Moment hierarchy for a compass–Heisenberg-type model on the bilayer honeycomb lattice, K = (1, 1, 1), J = 0.1

Spins 1/2 with Pauli matrices σ = (X, Y, Z) sit on the infinite bilayer honeycomb lattice. Its 2D cell has four sites (A1 to A4), and A3(−1,0) is A3 shifted by (−1,0) cells. Each cell's eight bonds form three symmetry classes:
class 1, K₁ = 1: x-bonds A1–A4, A2–A3(−1,0); y-bonds A1–A4(−1,0), A2–A3 (in a layer, making chains)
class 2, K₂ = 1: z-bonds A1–A4(0,−1), A2–A3(0,−1) (in a layer, making dimers)
class 3, K₃ = 1: x-bond A1–A2; y-bond A3–A4 (rungs, making dimers)
H = Σ K σᵞᵢσᵞⱼ + J Σ σᵢ·σⱼ counts each bond once, with J = 0.1. Here γ is the bond's own axis. Bound the ground-state energy per site, e.

Bounds and proved ranges are rounded outwards (lower ends down, upper ends up). Gaps and percentages come from the printed numbers.

Let k₁, k₂, k₃ be the means of ⟨σᵞσᵞ⟩ over each class and c₁, c₂, c₃ those of ⟨σ·σ⟩ over each class. Then e = k₁ + 0.5 k₂ + 0.5 k₃ + 0.1 c₁ + 0.05 c₂ + 0.05 c₃. A symmetry that permutes the bonds' axes permutes X, Y and Z with them, by a rotation that includes time reversal if the permutation is odd. One bond is diagonal in Bell states, with levels −1.3, −0.9, 1.1, 1.1. Term by term, e ≥ −2 × 1.3 = −2.6000.

Any state bounds e from above. These repeat a unit along the given cell vectors, perhaps with commuting or disjoint gates on top, so that interval arithmetic can evaluate them on the infinite lattice.
optimized unit | repeated by | e ≤
four unentangled spins | (1,0) (0,1) | −0.9964
four spins with 8 commuting gates exp(−iθSᶻSᶻ), one a bond, in local axes | (1,0) (0,1) | −1.1939
one 16-site cluster | (2,−2) (1,1) | −1.1755
one 12-site cluster joined by three 4-site gates | (1,1) (1,−2) | −1.2248

The matrix ⟨P†Q⟩ over any list of operators is positive semidefinite in every state. A ground state averaged over symmetries keeps its energy, so entries can be equated under translations and 4 point operations, and many vanish or coincide by spin symmetries and time reversal. Optimizing over the remaining entries, or moments, is a semidefinite program, whose dual certificate is verified in interval arithmetic. The list is centred on A1, with 1 included, and reach is the sum of an operator's sites' distances from the centre, in bonds. For example, with A1, A4, A4(−1,0), A4(0,−1) as sites 0 to 3, the matrix's real part includes
P \ Q | X₀ | X₁ | X₂ | iZ₀Y₂ | iZ₀Y₃
X₀ | 1 | k₁ | ⟨X₀X₂⟩ | k₁ | ⟨Y₀Y₃⟩
X₁ | k₁ | 1 | ⟨X₁X₂⟩ | 0 | 0
X₂ | ⟨X₀X₂⟩ | ⟨X₁X₂⟩ | 1 | −⟨Z₀Z₂⟩ | 0
iZ₀Y₂ | k₁ | 0 | −⟨Z₀Z₂⟩ | 1 | ⟨Y₂Y₃⟩
iZ₀Y₃ | ⟨Y₀Y₃⟩ | 0 | 0 | ⟨Y₂Y₃⟩ | 1

rung | operators added (how many) | moments | e ≥ | relative gap to −1.2248 | seconds
1 | X, Y, Z to reach 1 (15); H's own bond strings to reach 1 (12) | 23 | −1.4319 | 17% | <0.1
2 | X, Y, Z to reach 2 (42) | 85 | −1.4319 | 17% | <0.1
3 | other Pauli strings on bonds to reach 1 (24) | 85 | −1.3561 | 11% | <0.1
4 | products of spins two steps apart to reach 2 (135) | 983 | −1.3351 | 9.0% | 0.4
5 | three-spin products to reach 2 (162) | 983 | −1.3285 | 8.5% | 0.4
6 | X, Y, Z to reach 4 (150); H's own bond strings to reach 3 (48); other Pauli strings on bonds to reach 3 (96) | 6916 | −1.2879 | 5.2% | 50
Three-spin products live on connected triples.

Starting from rung 5's −1.3285, each group of operators is either dropped or extended by one shell, and the extensions' gains were used to choose rung 6:
operators | e ≥ if dropped | next reach (how many) | moments | e ≥ if extended
X, Y, Z | −1.3285 | 3 (87) | 2974 | −1.3033
H's own bond strings | −1.3285 | 3 (48) | 2101 | −1.3225
other Pauli strings on bonds | −1.3285 | 3 (96) | 2452 | −1.2994
products of spins two steps apart | −1.3489 | not run | – | –
three-spin products | −1.3351 | not run | – | –
Dropping products of spins two steps apart costs most, 0.0204 or 20% of that rung's gap. Of the extensions that were run, that of other Pauli strings on bonds gains most, 0.0291 or 28% of that rung's gap. Adding other Pauli strings on bonds gained 0.0758 at first, but none of that is lost by dropping them now.

Rung 6 raises the −2.6000 found by hand to −1.2879, with a separate certificate that isn't printed. So −1.2879 ≤ e ≤ −1.2248, which is 0.2284 to 0.2915 below the unentangled state's −0.9964. Diagonalizing 16 sites with periods (2,−2) (1,1) gives an uncertified −1.2660. Minimizing and maximizing a mean under rung 5 and e ≤ −1.2248 bounds it too.
symmetry-averaged mean | rung 6, uncertified | best trial state | proved range
k₁ | −0.543 | −0.513 | −0.671 to −0.330
k₂ | −0.379 | −0.308 | −0.751 to −0.056
k₃ | −0.600 | −0.615 | not run
c₁ | −1.230 | −1.157 | not run
c₂ | −1.322 | −1.338 | not run
c₃ | −1.325 | −1.357 | −2.248 to −0.031

At other values of J, rung 5 and a state with commuting gates, its repeating unit and angles chosen afresh for each row, give these bounds, beside some of the rung's uncertified means:
J | e ≥ | e ≤ | relative gap | c₁ | c₂ | c₃
−0.5 | −1.3984 | −1.2789 | 9.3% | 0.63 | 0.08 | 0.60
−0.3 | −1.2198 | −1.0190 | 20% | 0.52 | 0.09 | 0.46
−0.1 | −1.0939 | −0.9516 | 15% | 0.30 | 0.04 | 0.19
0.3 | −1.8840 | −1.6919 | 11% | −1.38 | −1.46 | −1.42
0.5 | −2.4502 | −2.1970 | 12% | −1.40 | −1.45 | −1.44
0.9 | −3.5930 | −3.2138 | 12% | −1.41 | −1.44 | −1.46